Ground-state positivity for the XXZ model on an open chain of three sites

Each site has a spin ½ with Pauli matrices X, Y, Z, and a string is a product of these. Without a trial state, bound ⟨O⟩ from below in every ground state, for
  H = X₁X₂ + Y₁Y₂ + X₂X₃ + Y₂Y₃ + Z₁Z₂ + Z₂Z₃
    O = −Z₁Z₂

Lower bounds are rounded down. Percentages come from the rounded numbers as printed.

No operator A can lower a ground state's energy E₀, so ⟨A†[H, A]⟩ = ⟨A†(H − E₀)A⟩ ≥ 0. Write Re for the Hermitian part. A commutator with H has mean 0 in any eigenstate. Take
  A₁ = Y₂ + 3iZ₁X₂ − 6iX₁Z₂ − 9Y₁ + 3iZ₂X₃ + 2Y₃
    [H, A₁] = 20iX₁Z₂ + 18Y₁ − 12Y₂ − 20iZ₁X₂ − 6X₁Y₂X₃ + 12X₁X₂Y₃ − 6Y₁X₂X₃ − 2iZ₂X₃ + 2iX₂Z₃ − 6Y₃ + 6Z₁Z₂Y₃ − 6Z₁Y₂Z₃
    Re(A₁†[H, A₁]) = −372 − 284X₁X₂ + 288Y₁Y₂ − 332Z₁Z₂ + 84X₁X₃ + 162Y₁Y₃ + 52X₂X₃ − 38Z₂Z₃ − 114Y₂Y₃ + 18Z₁Z₃
  A₂ = 7X₂X₃ + 3iZ₁Y₂X₃ + 12X₁X₃ − 4iY₁Z₂X₃ − 7Z₂Z₃ − 8Y₂Y₃
    [H, A₂] = 10iY₁Z₂X₃ + 14X₂X₃ − 10iZ₁Y₂X₃ − 10iX₁Y₂Z₃ + 8iX₁Z₂Y₃ − 14iY₁X₂Z₃ + 8Y₁Y₃ − 6Z₁Z₂ − 8Y₁Y₂ + 6Z₁Z₃ + 16iZ₁X₂Y₃ − 14X₁X₃
    Re(A₂†[H, A₂]) = −140 − 310Y₁Y₂ + 274X₁X₂ − 318Z₁Z₂ − 66Y₁Y₃ − 50X₂X₃ − 88X₁X₃ + 32Z₂Z₃ + 16Y₂Y₃ − 118Z₁Z₃
  i[H, Z₁Y₂X₃]/2 = −X₁X₃ − Z₁Z₂ + Z₁Z₃ + X₂X₃, whose mean is 0
  i[H, Z₁X₂Y₃]/2 = Y₁Y₃ − Z₁Z₃ + Z₁Z₂ − Y₂Y₃, whose mean is 0
Let W = Re(A₁†[H, A₁]) + Re(A₂†[H, A₂]) − 4(i[H, Z₁Y₂X₃]/2) − 98(i[H, Z₁X₂Y₃]/2), and compare it with O term by term:
operator | coefficient in W | in 744·O
Z₁Z₂ | −332 − 318 − 4·(−1) − 98 = −744 | −744
X₁X₂ | −284 + 274 = −10 | 0
Y₁Y₂ | 288 − 310 = −22 | 0
X₁X₃ | 84 − 88 − 4·(−1) = 0 | 0
Y₁Y₃ | 162 − 66 − 98 = −2 | 0
X₂X₃ | 52 − 50 − 4 = −2 | 0
Z₂Z₃ | −38 + 32 = −6 | 0
Y₂Y₃ | −114 + 16 − 98·(−1) = 0 | 0
Z₁Z₃ | 18 − 118 − 4 − 98·(−1) = −6 | 0
1 | −372 − 140 = −512 | 0
So 744·O = W + 512 + 10X₁X₂ + 22Y₁Y₂ + 2Y₁Y₃ + 2X₂X₃ + 6Z₂Z₃ + 6Z₁Z₃. As ⟨W⟩ ≥ 0 and no string's mean exceeds 1 in size, ⟨O⟩ ≥ (512 − 10 − 22 − 2 − 2 − 6 − 6)/744 = 58/93 ≥ 0.6236.

Numerically (uncertified) the least mean is 0.667, of which the bound proves 93%.